Enclosing the natural occupation numbers of aminoborane

Aminoborane, H₂BNH₂, has the twofold axis z pointing from B to N, and its two ends twisted by τ from the planar (yz) form. It has B–H = 1.21 Å, B–N = 1.39 Å, N–H′ = 1.01 Å, ∠HBN = 119°, ∠H′NB = 123° and τ = 0°. Ĥ is the Coulomb Hamiltonian of 10 electrons (6 more are frozen) in 8 orbitals: 4a₁² 1b₂² 5a₁² 2b₂² 1b₁² of Hartree–Fock (RHF) in cc-pVDZ, and the span of their 3 most occupied MP2 natural virtuals. Its rounded integrals define a finite-basis problem, not the continuum one. Energies are in mEh, with totals counted from E(RHF) = −81.499 Eh. The Fock levels are 4a₁ −712 (43% on N), 1b₂ −680 (54% on N), 5a₁ −547 (39% on B), 2b₂ −456 (54% on H), 1b₁ −435 (84% on N), 2b₁ 467, 3b₂ 689 (58% on H′) and 6a₁ 808 (44% on B). Percentages are uncertified weights of orbitals on sets of like atoms and, below, of vectors in excitations i → a of the RHF determinant (only the largest are listed).

ψ is the lowest of 326 ¹A₁ states (in C₂v), and n₁ ≥ … ≥ n₈ are the eigenvalues of its spin-summed one-electron density matrix. Given sharp floors L under its energy and β under the next level, bound them from the energies E and occupations of trial states φ: Ritz vectors in the Hartree–Fock determinant's Krylov spaces. Bounds are rounded outwards. Widths are taken from the printed bounds; other table entries, intermediate steps and diagnostics use unrounded values.

As an exception, sums of occupations come from their rounded bounds. The margin (±) from Weyl's inequality is rounded up.

The second ¹A₁ level (89% 1b₁ → 2b₁), rounded down, is β = 554. A verified Cholesky factorization of Ĥ − β plus a rank-one term proves that only ψ lies below it (this step needs the whole matrix, and is not timed below). A converged Temple bound gives L ≈ −60.790. By Eckart, the angle between φ and ψ has sin²θ ≤ (E − L)/(β − L). Half of any orbital's occupation is a probability, sin²α, and no measurement separates two states by more than their angle, so α moves by at most θ. By min–max this holds for each n_k.

Krylov 2 lies 4.2715 above L, so θ ≤ arcsin √(4.2715/614.790) ≈ 0.08346. Its n₆ = 0.0169 has α = 0.0921, so ψ's lies between 2 sin²(0.0921 − θ) and 2 sin²(0.0921 + θ), in [0.0001, 0.0610]. Its n₅ = 1.9830 has α = 1.4784, so ψ's lies between 2 sin²(1.4784 − θ) and 2 sin²(1.4784 + θ), in [1.938, 2]. Weyl's inequality with the trace distance gives only n₆ = 0.0169 ± 0.167, which does not even prove it positive. The last column divides by the uncertified true n₆ = 0.0279.
φ | dimension | ms to find φ | E − L | θ ≤ | true θ (uncertified) | n₅ of φ | of ψ | n₆ of φ | of ψ | width/n₆
RHF | 1 | <0.1 | 60.8 | 0.320 | 0.17 | 2 | [1.802, 2] | 0 | [0, 0.198] | 7.1
Krylov 2 | 2 | 0.3 | 4.27 | 0.0835 | 0.052 | 1.9830 | [1.938, 2] | 0.0169 | [0.0001, 0.0610] | 2.2
Krylov 4 | 4 | 0.4 | 0.213 | 0.0187 | 0.014 | 1.9740 | [1.964, 1.982] | 0.0264 | [0.018, 0.036] | 0.65
Krylov 6 | 6 | 0.6 | 0.0225 | 0.00606 | 0.0051 | 1.9724 | [1.9695, 1.9752] | 0.0280 | [0.0251, 0.0309] | 0.21
Krylov 8 | 8 | 0.8 | 0.00407 | 0.00258 | 0.0020 | 1.9724 | [1.9712, 1.9737] | 0.0280 | [0.0267, 0.0292] | 0.090

With Krylov 8's θ ≤ 0.00258:
occupation | φ's natural orbital | in φ | α | in ψ
n₁ | 93% 2b₂ | 1.9998 | 1.5605 | [1.99966, 1.99989]
n₂ | 59% 5a₁ | 1.9993 | 1.5525 | [1.99913, 1.99951]
n₃ | 93% 1b₂ | 1.9842 | 1.4818 | [1.9832, 1.9852]
n₄ | 59% 4a₁ | 1.9835 | 1.4797 | [1.9825, 1.9844]
n₅ | 100% 1b₁ | 1.9724 | 1.4531 | [1.9712, 1.9737]
n₆ | 100% 2b₁ | 0.0280 | 0.1185 | [0.0267, 0.0292]
n₇ | 100% 3b₂ | 0.0166 | 0.0913 | [0.0157, 0.0176]
n₈ | 100% 6a₁ | 0.0162 | 0.0901 | [0.0152, 0.0172]

The weak occupations, from n₆ on, add up to [0.0576, 0.0640], while 10 less the others gives [0.0573, 0.0644]. Between 0.02 and 1.98, a common rule for choosing active orbitals, lie n₅ to n₆, and provably no others. Lowering L by 0.1 would widen n₆ to [0.022, 0.035], by 1 to [0.012, 0.051] and by 10 to [0, 0.119].

Varying N–H′, with new orbitals, Krylov 8 gives:
N–H′ | E − L | β − L | θ ≤ | n₅ of φ | of ψ | n₆ of φ | of ψ
0.90 Å | 0.00468 | 615 | 0.00276 | 1.9734 (1b₁) | [1.9721, 1.9747] | 0.0271 (2b₁) | [0.0258, 0.0284]
1.01 Å | 0.00407 | 615 | 0.00258 | 1.9724 (1b₁) | [1.9712, 1.9737] | 0.0280 (2b₁) | [0.0267, 0.0292]
1.20 Å | 0.00278 | 604 | 0.00215 | 1.9700 (1b₁) | [1.9689, 1.9711] | 0.0299 (2b₁) | [0.0288, 0.0310]
1.40 Å | 0.00436 | 500 | 0.00296 | 1.9465 (1b₂) | [1.9445, 1.9484] | 0.0490 (3b₂) | [0.0472, 0.0509]
1.60 Å | 0.0252 | 357 | 0.00840 | 1.9044 (2b₂) | [1.897, 1.912] | 0.0866 (6a₁) | [0.079, 0.094]